12 + 2 unequal charges on the sphere S² with the Coulomb repulsion 1/r

14 classical particles lie on the unit sphere in ℝ³: 12 of kind A with charge q = 1 and 2 of kind B with charge q = 3. A pair at chord distance r has the energy qq′ times 1/r. Enclose the lowest total energy E₀.

Bounds are rounded outwards (lower ones down, upper ones up). Unless stated otherwise, gaps come from the printed bounds, and shares of the gap are rounded so that they add up.

With t = x·y = 1 − r²/2, two unit charges have f(t) = 1/(2 − 2t)^(1/2). The zonal polynomials of S² are P₁ = t, P₂ = (3t² − 1)/2, P₃ = (5t³ − 3t)/2, P₄ = (35t⁴ − 30t² + 3)/8, … By the addition theorem, Σ_ij z_i z_j P_k(t_ij) ≥ 0 for any weights z.

First take z = q. Then any h = Σ c_k P_k ≤ f with c₁, c₂, … ≥ 0 gives E₀ ≥ [324c₀ − 30h(1)]/2, as Σq = 18 and Σq² = 30. That is the Delsarte–Yudin problem for M = 54/5 ≈ 10.8 equal particles. If their low multipoles vanished, a particle's partners would have Σ t^j = M⟨t^j⟩ − 1, with the uniform average ⟨t^j⟩, that is −1, 2.6, −1, 1.16, −1, … The best h of degree m touches f at the nodes t of their Gauss or Radau rule, with weights w, and proves 15 Σ w f. The table uses the unrounded t and w.
m | t (w) | f(t) | lower bound
1 | −0.102 (9.8) | 0.6736 | 99.0
2 | −1 (2.35), 2/11 (7.45) | 0.5000, 0.7817 | 104.96
3 | −0.654 (4.46), 0.360 (5.34) | 0.5498, 0.8838 | 107.54
4 | −1 (0.77), −1/2 (4.27), 2/5 (4.76) | 0.5000, 0.5774, 0.9129 | 107.94

A single h touches f at the same t for all pairs, whatever their charges. Instead give pairs of the kinds a and b their own h_ab = c_ab + Σ G_k[a, b] P_k ≤ f. If the matrices G_k are positive semidefinite, each multipole term T_k = ½ Σ_ij q_i q_j G_k[a_i, a_j] P_k(t_ij) is nonnegative, and E is a constant plus Σ_pairs qq′(f − h_ab) + Σ T_k. A certificate of degree 4, checked in interval arithmetic, is
h_AA = 0.84649 + 0.575 P₁ + 0.347 P₂ + 0.1771 P₃ + 0.0586 P₄
h_AB = 0.81478 + 0.4803 P₁ + 0.2302 P₂ + 0.0812 P₃ + 0.0148 P₄
h_BB = 0.78158 + 0.4012 P₁ + 0.1528 P₂ + 0.0373 P₃ + 0.0038 P₄
The G_k pass an exact positivity test, with determinants 1.9×10⁻⁶, 3.0×10⁻⁵, 1.2×10⁻⁵, 3.6×10⁻⁶. The constant is qq′c_ab for each pair, less ½q² Σ_k G_k[a, a] for each particle:
E₀ ≥ 66 × 0.84649 + 72 × 0.81478 + 9 × 0.78158 − 6 × 1.1577 − 9 × 0.5951 = 109.26462.

Semidefinite programs give the best certificates. The middle columns are the dual optimum's nearest shell with at least 0.05 partners, as t (partners), and are uncertified.
degree | A around A | A around B | B around B | lower bound | seconds
1 | −0.023 (11) | −0.149 (12) | −0.291 (1) | 99.2 | 0.09
2 | 0.293 (8.48) | 0.106 (8.82) | −0.124 (1) | 105.45 | 0.1
4 | 0.584 (4.45) | 0.257 (7.79) | −0.138 (0.07) | 109.275 | 0.2
5 | 0.603 (3.95) | 0.325 (6.71) | −0.767 (1) | 109.5883 | 0.3
6 | 0.6 (3.93) | 0.354 (6.15) | −0.709 (0.17) | 109.6457 | 0.3
10 | 0.599 (3.93) | 0.358 (6.08) | −0.718 (0.09) | 109.64922 | 0.5
18 | 0.599 (3.94) | 0.359 (6.07) | −0.73 (0.08) | 109.64948 | 1.1

The best of 800 numerical descents (point group D6d) has its nearest pairs in these ranges (up to four in a row).
pairs | t (partners) | energy of all such pairs
A around A | 0.62 to 0.57 (4), −0.13 (2), −0.3 (2), −0.73 (1) | 51.418572
A around B | 0.37 (6), −0.37 (6) | 53.739242
B around B | −1 (1) | 4.500000
So 109.64948 ≤ E₀ ≤ 109.65782. Relative to the correlation energy (the 37.34 saved over random positions), the gap is 4.6% with a single h of degree 4, and with matrices 28% at degree 1, 11% at 2, 1.0% at 4, 0.19% at 5, 0.032% at 6, 0.023% at 10 and 0.022% at 18.

From unrounded values, the last gap comes from f − h on AA pairs (64%), T₉ (19%), T₂ (5%), T₁₆ (4%) and other terms, each no larger (8% in all). In the degree-18 certificate, the top eigenvectors of G₁, G₂, …, times the charges, weight a B 2.41, 1.82, 1.1, 0.26, −0.69, −1.56 times as much as an A, against the charge ratio 3.